Choosing N-representability conditions beyond P, Q and G: 10 electrons in 8 orbitals of the molecule O=C=CO

The molecule C₂H₂O₂ (SMILES O=C=CO, with its heavy atoms numbered from the left). Bond lengths in Å: O1–C2 1.17; C2–C3 1.30; O4–H6 0.96. We keep 10 electrons in 8 localized RHF/6-31G orbitals, and freeze the other 20. Filled in the mean field: 1 = σ(O1–C2), 2 = σ(O4–H6), 3 = sp(O4), 4 = p(O4), 5 = π(C2–C3). Empty: 6 = π*(C2–C3), 7 = σ*(O4–H6), 8 = σ*(O1–C2).

H = Σ h_pq E_pq + ½ Σ (pq|rs)(E_pq E_rs − δ_qr E_ps), where E_pq = a_p†a_q + b_p†b_q, and a and b annihilate up and down electrons. Our bounds are for this finite model, defined by these rounded integrals, with h_pq = h_qp, (pq|rs) = (qp|rs) = (rs|pq) and all others zero. Repulsion integrals under 6 were replaced by their mean field. All energies are in millihartree.
h11 = −4040, h22 = −5093, h33 = −4968, h44 = −4773, h55 = −3240, h66 = −2981, h77 = −3635, h88 = −2359, h12 = −2, h13 = 1, h18 = 98, h23 = −307, h27 = −751, h28 = 6, h37 = −17, h38 = −29, h45 = −87, h46 = −259, h56 = 63, h78 = 21
(11|11) = 907, (11|22) = 178, (11|33) = 161, (11|44) = 178, (11|55) = 365, (11|66) = 456, (11|77) = 174, (11|88) = 783, (22|22) = 841, (22|33) = 587, (22|44) = 643, (22|55) = 258, (22|66) = 258, (22|77) = 710, (22|88) = 182, (33|33) = 890, (33|44) = 711, (33|55) = 252, (33|66) = 256, (33|77) = 525, (33|88) = 166, (44|44) = 760, (44|55) = 278, (44|66) = 280, (44|77) = 549, (44|88) = 183, (55|55) = 480, (55|66) = 464, (55|77) = 240, (55|88) = 373, (66|66) = 487, (66|77) = 239, (66|88) = 456, (77|77) = 677, (77|88) = 177, (88|88) = 730
(15|15) = 14, (16|16) = 21, (18|18) = 177, (23|23) = 33, (24|24) = 58, (27|27) = 183, (34|34) = 94, (37|37) = 38, (46|46) = 22, (47|47) = 24, (56|56) = 130, (58|58) = 16, (68|68) = 35
(11|18) = 96, (11|38) = −9, (11|45) = −23, (11|46) = −40, (11|56) = 130, (22|18) = −16, (22|23) = 36, (22|27) = 92, (22|28) = −6, (22|37) = 49, (22|38) = 7, (22|45) = 8, (22|46) = 72, (22|56) = −40, (22|78) = −7, (33|18) = −14, (33|23) = 26, (33|27) = 169, (33|37) = −28, (33|38) = 15, (33|45) = 8, (33|46) = 86, (33|56) = −53, (44|18) = −17, (44|23) = 32, (44|27) = 168, (44|38) = 9, (44|45) = 12, (44|46) = 88, (44|56) = −55, (44|78) = −6, (55|18) = −57, (55|23) = −8, (55|27) = 20, (55|37) = −6, (55|46) = −29, (55|56) = −13, (66|18) = −41, (66|23) = −6, (66|27) = 24, (66|37) = −6, (66|45) = −6, (66|46) = −30, (66|56) = 21, (77|18) = −14, (77|23) = 16, (77|27) = 17, (77|37) = 41, (77|38) = 6, (77|45) = 7, (77|46) = 58, (77|56) = −32, (77|78) = −6, (88|18) = 70, (88|38) = −8, (88|45) = −22, (88|46) = −39, (88|56) = 124
(15|16) = 14, (15|58) = −14, (15|68) = −20, (16|58) = −15, (16|68) = −18, (18|56) = −26, (23|27) = 24, (23|37) = 26, (23|46) = 9, (24|26) = 11, (24|34) = 41, (24|36) = 9, (24|47) = 30, (24|67) = 7, (26|34) = 9, (26|47) = 6, (27|37) = −13, (27|46) = 30, (27|56) = −15, (34|36) = 19, (34|47) = 17, (37|56) = 7, (45|56) = −21, (46|56) = −12, (58|68) = 21

How cheaply can we bound the energy E of the lowest singlet to within 0.07? The variational 2-RDM (two-electron reduced density matrix) lower bound, or bootstrap, is a semidefinite program. Its unknowns are the one- and two-body moments (expectation values), and it minimizes ⟨H⟩ under conditions that the true state meets. The moments that it finds, the minimizer, need not be those of any state. They can be taken real, and averaged over spin rotations and the changes of orbitals' signs that leave H unchanged. We start with the sum rules ⟨N⟩ = 10, ⟨E_pq N⟩ = 10⟨E_pq⟩ and ⟨S²⟩ = 0, and with ⟨O†O⟩ ≥ 0 for every O that removes two electrons (the P condition), adds two (Q) or moves one (G). At each step we try further conditions, going on to larger ones, up to a limit, if none gains much. We shortlist them by their results, and from that list keep the cheapest that meets the target, or else the cheapest that gains at least three quarters as much as the best.

For orbital 1, say, α1 = a1†a1, β1 = b1†b1, α1′ = 1 − α1, n1 = E11, m1 = 2 − n1, S1 is its spin, and z1, s1 and d1 project on zero, single and double occupation. A configuration lists the number of electrons in each orbital. The upper bound comes from a trial state, here the lowest singlet eigenvector, at −26355.805. Its main configurations, with their weights rounded down, are 22222000 96.1%, 22220200 2.2%, 20222020 0.77%, 02222002 0.28%, 22211200 0.13%, 21212110 0.08%. Numbers are computed in floating point unless they are called proved. Proved bounds are rounded outwards. Unproved energies and gains can be off by 1 in their last digit, as we round them so that they add up. Working uses the printed numbers, an expectation value given without working uses the unrounded moments, and a 0 may be a small number rounded.

Step 1. P, Q and G give −26357.613, which leaves a gap of 1.808. We show a few of the moments, rounded, in units of 10⁻⁵. We mostly pick ones that differ a lot from the trial state's, or that a test below depends on.
moment | meaning | trial state | minimizer
d8 | σ*(O1–C2) doubly occupied | 293 | 352
m1n6 | holes in σ(O1–C2) times electrons in π*(C2–C3) | 98 | 580
m1n8 | holes in σ(O1–C2) times electrons in σ*(O1–C2) | 1216 | 1397
n6n7 | electrons in π*(C2–C3) times electrons in σ*(O4–H6) | 218 | 834
S6·S8 | spin correlation of π*(C2–C3) and σ*(O1–C2) | −37 | −25
E65² | a pair from π(C2–C3) to π*(C2–C3) | −29870 | −30262
E81² | a pair from σ(O1–C2) to σ*(O1–C2) | −10773 | −11428
Against the trial state, the minimizer changes the terms of H that move no electrons by +2.04. Among the others, it saves most on moving a pair from σ(O1–C2) to σ*(O1–C2) (−1.16), then a pair from π(C2–C3) to π*(C2–C3) (−0.51), then two electrons from σ(O1–C2) and π(C2–C3) to π*(C2–C3) and σ*(O1–C2) (−0.46).
With K = n6 + n7 + n8 electrons excited, ⟨K(K − 1)⟩/⟨K⟩ would be 1 for double excitations alone. It is 1.04 in the trial state and 1.28 in the minimizer, whose excitations come in larger bunches.

Erdahl's T1 condition is ⟨O†O + OO†⟩ ≥ 0 for any sum O of products of three annihilators. The three-body terms cancel. T2 is like T1, but for products of a creator followed by two annihilators. The negative eigenvalues of the whole T1 matrix, over spin orbitals, add up to −2481 in those units, with most weight on products of the orbitals 168 (33%), 178 (11%), 257 (11%) and 256 (5%). Those of T2 add up to −12513, led by 5†18 (7%), 6†27 (5%), 6†56 (4%) and 1†18 (3%).

To find the numbered tests, we scan thousands of simple inequalities at the minimizer, and pick a few that it breaks, favouring short ones with a large estimated gain. For contrast, we sometimes add one that it meets.

(1) X = β6 + β8 − α1′ takes integer values, so X(X − 1) ≥ 0.
⟨½X(X − 1)⟩ = ⟨α1′ − α1′β6 − α1′β8 + β6β8⟩ = 350 − 148 − 348 + 52 = −94, which is impossible. The trial state gives 0.8.

(2) The spin of π*(C2–C3) can couple to σ*(O1–C2) only while that holds one electron, and S6·S8 is −¾ in a singlet and ¼ in a triplet. So S6·S8 ≥ −¾ s8.
⟨¾ s8 + S6·S8⟩ = ¾(12) + (−25) = −16, which is impossible. The trial state gives 1.3.

Braces limit O to some orbitals. Three sets in braces give the orbitals for each of O's three factors. Doublet or quartet limits O to that spin. We can ask that a few orbitals have a positive reduced density matrix, with only the electron numbers and spins that the other orbitals can complete. Its higher moments are new unknowns, shared with any other condition on those orbitals. Three-positivity is ⟨O†O⟩ ≥ 0 for every O with terms of degree one and three, with the three-body moments as new unknowns.
A condition's cost is its number of Lagrange multipliers: one for an equation or inequality, and r(r + 1)/2 for each spin block with r rows, which makes 6304 for P, Q and G. Its least eigenvalue is that of its matrix at the current minimizer, in the moments' units, with a row for each distinct product of operators. Its gain is the rise in the bound when we add it and solve again. A density matrix has a row for each allowed state. Higher moments are chosen to make the least eigenvalue as large as possible, even where kept conditions share them.
To search for good orbitals for a type of condition, we estimate the gains of many choices, solve with up to three of the most promising, and list the best. Other candidates may just take the orbitals of a numbered test. In all we solve with 14 conditions, and list 10.
condition | cost | least eigenvalue | gain
(2) alone | 1 | – | 0.026
(2) for every choice of orbitals | 56 | – | 0.034
density matrix of {1,6,8} | 105 | −6.2 | 0.685
(1) for every choice of orbitals | 168 | – | 0.184
density matrices of all pairs | 420 | −20 | 0.048
doublet T1 on {5,6,8}{1,4,5,6}{1,4,6,8} | 741 | −151 | 1.200
T1 on {5,6,8}{1,4,5,8}{1,4,6,8} | 796 | −151 | 1.241
T1 on {1,4,5,6,8} | 875 | −151 | 1.245
three-positivity on {1,5,8} | 1094 | −101 | 0.763
quartet T2 on {1,5,6,7,8}†{1,5,6,8}{4,5,6,8} | 1275 | −120 | 1.167
We keep doublet T1 on {5,6,8}{1,4,5,6}{1,4,6,8}, and the gap falls to 0.608.

Step 2.
moment | meaning | trial state | minimizer
m1m2 | holes in σ(O1–C2) times holes in σ(O4–H6) | 11 | 857
m1n7 | holes in σ(O1–C2) times electrons in σ*(O4–H6) | 13 | 996
m4n7 | holes in p(O4) times electrons in σ*(O4–H6) | 163 | 241
S1·S5 | spin correlation of σ(O1–C2) and π(C2–C3) | −37 | −46
E62E74 | electrons from σ(O4–H6) to π*(C2–C3) and from p(O4) to σ*(O4–H6) | 1424 | 473
⟨K(K − 1)⟩/⟨K⟩ is 1.42, against 1.04 in the trial state.

The negative eigenvalues of T1 add up to −2243, led by 178 (18%), 177 (15%), 256 (13%) and 168 (11%). Those of T2 add up to −14341, led by 2†17 (8%), 7†27 (4%), 7†56 (3%) and 2†18 (3%).

(3) X = α2′ + α3′ + α4′ − α7 takes integer values, so X(X − 1) ≥ 0.
⟨½X(X − 1)⟩ = ⟨α7 + α2′α3′ + α2′α4′ − α2′α7 + α3′α4′ − α3′α7 − α4′α7⟩ = 1014 + 4 + 13 − 909 + 3 − 95 − 50 = −20, which is impossible. The trial state gives 0.1.

(4) W = 2 S1·S5 + S1·S8 vanishes unless σ(O1–C2) has an unpaired electron. If only orbital 5 has one too, W ≥ −3/2, and if only 8 has, W ≥ −¾. If both have, W is ¾ in the quartet and −¾ ± ½√3 in the doublets. So, rounding down, W ≥ −(13/8) s1.
⟨(13/8) s1 + 2 S1·S5 + S1·S8⟩ = (13/8)(49) + 2(−46) + (−9) ≈ −21.4, which is impossible. The trial state gives 4.3. Mixing in 21.4/25.7 ≈ 83% of the trial state would repair it, so alone it can close at most that much of the gap.

We solve with 13 conditions, and list 10.
condition | cost | least eigenvalue | gain
(3) alone | 1 | – | 0.110
(4) alone | 1 | – | 0.027
T1 on {1}{8}{4,5,6,7} | 46 | −89 | 0.065
doublet T1 on {1,2}{1,8}{6,7} | 105 | −91 | 0.014
T1 on {2,3,4,7} | 220 | −21 | 0.076
(4) for every choice of orbitals | 336 | – | 0.030
density matrices of all pairs | 420 | −21 | 0.031
T1 on {1,4,5,6,8} | 875 | −6.9 | 0.045
density matrix of {2,3,4,7} | 902 | −0.60 | 0.193
quartet T2 on {2,3,4,7}†{1,3,6,7}{2,3,6,7,8} | 1596 | −141 | 0.081
The last addition has cut the gain of T1 on {1,4,5,6,8} from 1.245 to 0.045. We keep the density matrix of {2,3,4,7}, and the gap falls to 0.415.

Step 3.
moment | meaning | trial state | minimizer
m1 | holes in σ(O1–C2) | 641 | 636
m1m2 | holes in σ(O1–C2) times holes in σ(O4–H6) | 11 | 672
m1n7 | holes in σ(O1–C2) times electrons in σ*(O4–H6) | 13 | 819
S1·S5 | spin correlation of σ(O1–C2) and π(C2–C3) | −37 | −45
E81E65 | electrons from σ(O1–C2) to σ*(O1–C2) and from π(C2–C3) to π*(C2–C3) | 2569 | 2805
⟨K(K − 1)⟩/⟨K⟩ is 1.36, against 1.04 in the trial state.

The negative eigenvalues of T1 add up to −1911, led by 178 (20%), 256 (14%), 168 (12%) and 177 (9%). Those of T2 add up to −10682, led by 2†17 (5%), 7†56 (4%), 2†18 (3%) and 7†27 (3%).

(5) Let T = S2 + S3 + S8, the spin of σ(O4–H6), sp(O4) and σ*(O1–C2), and X = s2 − s3 − s8. If just 2 is singly occupied, X = 1 and a spin is left over, so T² ≥ ¾. Otherwise X ≤ 0. So T² ≥ ¾X.
⟨T² − ¾X⟩ = ⟨(3/2) s3 + (3/2) s8 + 2 S2·S3 + 2 S2·S8 + 2 S3·S8⟩ = (3/2)(102) + (3/2)(50) + 2(−64) + 2(−34) + 2(−5) = 22, so it holds. The trial state gives 100.

(6) The spin of σ(O1–C2) can't pair fully with π(C2–C3) and σ*(O1–C2) at once. They have spin j ≤ 1, and its product with a spin ½ is at least −(j + 1)/2. So S1·(S5 + S8) ≥ −s1.
⟨s1 + S1·S5 + S1·S8⟩ = −10, which is impossible. The trial state gives 9.4. So alone it can close at most 10/19.4 ≈ 52% of the gap.

We solve with 17 conditions, and list 11.
condition | cost | least eigenvalue | gain
(6) alone | 1 | – | 0.011
(3) alone | 1 | – | 0.000
T1 on {8}{1,2}{6,7,8} | 65 | −88 | 0.022
doublet T1 on {1}{3,6,8}{6,7,8} | 105 | −89 | 0.015
(5) for every choice of orbitals | 168 | – | 0.000
T1 on {1,3,6,7,8} | 875 | −90 | 0.030
three-positivity on {1,6,8} | 1094 | −30 | 0.055
quartet T2 on {1,2,4,5,6}†{1,5,6,8}{2,5,6,8} | 1275 | −53 | 0.064
density matrices of {1,4,6,8} and {1,5,6,8} | 1804 | −1.5 | 0.126
T2 on {1,2,4,5,6,8}†{6,8}{1,4,8} | 2676 | −49 | 0.081
T1 on {1,3,4,6,7,8} | 2695 | −90 | 0.034
We keep the density matrices of {1,4,6,8} and {1,5,6,8}, and the gap falls to 0.289.

Step 4. The unit is now 10⁻⁴.
moment | meaning | trial state | minimizer
m1m2 | holes in σ(O1–C2) times holes in σ(O4–H6) | 1 | 71
m1n7 | holes in σ(O1–C2) times electrons in σ*(O4–H6) | 1 | 88
n7n8 | electrons in σ*(O4–H6) times electrons in σ*(O1–C2) | 1 | 63
E64² | a pair from p(O4) to π*(C2–C3) | −297 | −366
E72² | a pair from σ(O4–H6) to σ*(O4–H6) | −1774 | −1781
Against the trial state, the minimizer changes the terms of H that move no electrons by +0.567. Among the others, it saves most on moving a pair from p(O4) to π*(C2–C3) (−0.152), then a pair from σ(O4–H6) to σ*(O4–H6) (−0.136), then a pair from p(O4) to σ*(O4–H6) (−0.092).
⟨K(K − 1)⟩/⟨K⟩ is 1.32, against 1.04 in the trial state.

The negative eigenvalues of T1 add up to −200, led by 178 (21%), 256 (19%), 177 (11%) and 368 (7%). Those of T2 add up to −954, led by 2†17 (7%), 7†56 (6%), 2†18 (4%) and 7†27 (4%).

(7) X = β7 + α8 + β8 − α1′ − β1′ takes integer values, so X(X − 1) ≥ 0.
⟨½X(X − 1)⟩ = ⟨α1′ + β1′ + α1′β1′ − α1′β7 − β1′β7 − α1′α8 − β1′α8 − α1′β8 − β1′β8 + β7α8 + β7β8 + α8β8⟩ = 32 + 32 + 30 − 22 − 21 − 31 − 30 − 30 − 31 + 14 + 17 + 29 = −11, which is impossible. The trial state gives 1.2.

T2′ extends T2 by letting each of its two squares add its own single annihilators, on any of the same orbitals, to O.
We solve with 16 conditions, and list 12. From a long list like this one we also drop some at random, but never the best of all.
condition | cost | least eigenvalue | gain
density matrix of {1,7,8} | 105 | −1.1 | 0.032
(7) for every choice of orbitals | 168 | – | 0.018
T2′ on {2,6}†{1}{2,3,6,8} | 387 | −6.7 | 0.016
density matrices of {1,2,8}, {1,7,8}, {2,3,6} and {2,7,8} | 420 | −1.1 | 0.036
quartet T2 on {2,6}†{1,3,6,7,8}{2,3,6,7,8} | 465 | −6.7 | 0.011
quartet T2 on {2,6}†{1,3,4,5,6,7,8}{2,3,4,5,6,7,8} | 1596 | −6.9 | 0.014
T2 on {1,2,4,5,6,8}†{6,8}{1,4,8} | 2676 | −6.2 | 0.015
quartet T2 on {2,4,5,6}†{1,3,4,5,6,7,8}{2,3,4,5,6,7,8} | 6328 | −7.1 | 0.083
T1 on {1,2,3,4,6,7,8} | 6958 | −12 | 0.030
doublet T1 on {1,5,6,7,8}{1,2,5,6,7,8}{2,3,4,5,6,7,8} | 9870 | −13 | 0.041
T2′ on {1,2,6,7,8} | 10455 | −15 | 0.024
all of T1 | 15792 | −14 | 0.075
We keep quartet T2 on {2,4,5,6}†{1,3,4,5,6,7,8}{2,3,4,5,6,7,8}, and the gap falls to 0.206.

Step 5. The unit is now 10⁻⁵.
moment | meaning | trial state | minimizer
m1m2 | holes in σ(O1–C2) times holes in σ(O4–H6) | 11 | 949
m1n7 | holes in σ(O1–C2) times electrons in σ*(O4–H6) | 13 | 1129
n7n8 | electrons in σ*(O4–H6) times electrons in σ*(O1–C2) | 13 | 1061
E72² | a pair from σ(O4–H6) to σ*(O4–H6) | −17740 | −17773
E72E64 | electrons from σ(O4–H6) to σ*(O4–H6) and from p(O4) to π*(C2–C3) | −5420 | −5601
⟨K(K − 1)⟩/⟨K⟩ is 1.36, against 1.04 in the trial state.

The negative eigenvalues of T1 add up to −1322, led by 177 (35%), 228 (20%), 178 (7%) and 568 (4%). Those of T2 add up to −9420, led by 2†17 (16%), 7†28 (14%), 7†27 (5%) and 8†77 (4%).

(8) An orbital that is empty or doubly occupied acts as a spin ½ (Anderson's pseudospin), which adding a pair flips. W = ¼[(n1 − 1)(n2 − 1) + (E12² + E21²)] is a product of the pseudospins of σ(O1–C2) and σ(O4–H6). It is ¼ or −¾ if neither is singly occupied, and otherwise 0. So W ≤ ¼(1 − s2).
⟨¼(1 − s2) − W⟩ = ⟨¼ m1 + ½ z2 − ¼ m1m2 − ½ E21²⟩ = ¼(647) + ½(800) − ¼(949) − ½(2) = 323.5, so it holds. The trial state gives 556.

(9) This tests the amplitude for moving a pair from σ(O4–H6) to σ*(O4–H6) with the T2 operators u = b1†a2b2 and v = b1†a7b7, writing (u,v) for ⟨u†v + vu†⟩.
(u,u) = ⟨β1′α2β2 + β1α2′β2′⟩ = ⟨β1′ − β1′α2′ − β1′β2′ + α2′β2′⟩ = 324 − 240 − 234 + 800 = 650
(v,v) = ⟨β1′α7β7 + β1α7′β7′⟩ = ⟨1 − β1′ − α7 − β7 + β1′α7 + β1′β7 + α7β7⟩ = 100000 − 324 − 1017 − 1017 + 286 + 279 + 949 = 99156
(u,v) = ⟨a7†b7†b2a2⟩ = −8886
For O = 11u + v, (O,O) = 121(650) + 99156 + 22(−8886) = −17686, which is impossible. The trial state gives 37914.

We solve with 8 conditions, and list 7.
condition | cost | least eigenvalue | gain
(8) for every choice of orbitals | 56 | – | 0.000
density matrix of {1,2,7} | 105 | −14 | 0.004
density matrices of all pairs | 420 | 0.02 | 0.000
T2 on {1,2,7} | 423 | −216 | 0.002
T1 on {2,3,4,5,6,7,8} | 6958 | −155 | 0.021
three-positivity on {2,4,5,6,7} | 21330 | −21 | 0.091
quartet T2 | 25200 | −206 | 0.092
We keep three-positivity on {2,4,5,6,7}, and the gap falls to 0.115.

Step 6.
moment | meaning | trial state | minimizer
m1m2 | holes in σ(O1–C2) times holes in σ(O4–H6) | 11 | 873
m1n7 | holes in σ(O1–C2) times electrons in σ*(O4–H6) | 13 | 1036
n7n8 | electrons in σ*(O4–H6) times electrons in σ*(O1–C2) | 13 | 979
E65² | a pair from π(C2–C3) to π*(C2–C3) | −29870 | −29915
E81E65 | electrons from σ(O1–C2) to σ*(O1–C2) and from π(C2–C3) to π*(C2–C3) | 2569 | 2654
⟨K(K − 1)⟩/⟨K⟩ is 1.31, against 1.04 in the trial state.

The negative eigenvalues of T1 add up to −1157, led by 177 (33%), 228 (19%), 568 (7%) and 178 (6%). Those of T2 add up to −7626, led by 2†17 (16%), 7†28 (14%), 7†27 (6%) and 8†77 (4%).

We solve with 6 conditions, and list 5.
condition | cost | least eigenvalue | gain
density matrix of {1,2,3,8} | 902 | −4.8 | 0.022
doublet T1 | 14196 | −194 | 0.018
all of T1 | 15792 | −194 | 0.023
quartet T2 | 25200 | −168 | 0.042
T2 on {1,2,3,4,6,7,8}†{1,2,3,4,8}{1,2,6,7,8} | 50239 | −211 | 0.018
We keep quartet T2, and the gap falls to 0.073.

Step 7.
moment | meaning | trial state | minimizer
m1m2 | holes in σ(O1–C2) times holes in σ(O4–H6) | 11 | 559
m1n7 | holes in σ(O1–C2) times electrons in σ*(O4–H6) | 13 | 657
n7n8 | electrons in σ*(O4–H6) times electrons in σ*(O1–C2) | 13 | 626
E72E64 | electrons from σ(O4–H6) to σ*(O4–H6) and from p(O4) to π*(C2–C3) | −5420 | −5467
E81E65 | electrons from σ(O1–C2) to σ*(O1–C2) and from π(C2–C3) to π*(C2–C3) | 2569 | 2848
Against the trial state, the minimizer changes the terms of H that move no electrons by +0.150. Among the others, it saves most on moving two electrons from σ(O1–C2) and π(C2–C3) to π*(C2–C3) and σ*(O1–C2) (−0.072), then two electrons from σ(O4–H6) and p(O4) to π*(C2–C3) and σ*(O4–H6) (−0.029).
⟨K(K − 1)⟩/⟨K⟩ is 1.20, against 1.04 in the trial state.

The negative eigenvalues of T1 add up to −33, led by 177 (40%), 568 (24%), 178 (12%) and 277 (10%).

condition | cost | least eigenvalue | gain
all of T1 | 15792 | −8.2 | 0.003
three-positivity on {1,5,6,7,8} | 21330 | −108 | 0.012
We keep all of T1, and the gap falls to 0.070.

These seven additions cost 72097, and meet the target, to these digits. Leaving out each addition in turn would lose 0.000, 0.004, 0.028, 0.000, 0.037, 0.022 and 0.003. For comparison, P, Q and G would leave 0.363 with all of T1 at a cost of 15792, or 0.008 with all of T2′ at a cost of 164856.

For the conditions that we kept, the Lagrange multipliers write H as a constant plus terms with nonnegative expectation values (a sum-of-squares certificate, too long to print). Rounding them and the trial state, checking in exact arithmetic and rounding the result outwards proves −26355.876 ≤ E ≤ −26355.805. Strictly, that window is slightly wider than the target.
Evaluating the certificate in the trial state shows where the remaining gap is, rounded so as to add up: 0.003 in Q, 0.024 in G, 0.001 in the density matrix of {2,3,4,7}, 0.007 in the density matrices of {1,4,6,8} and {1,5,6,8}, 0.007 in three-positivity on {2,4,5,6,7}, 0.019 in quartet T2 and 0.009 in all of T1. The other conditions have under 0.001 each.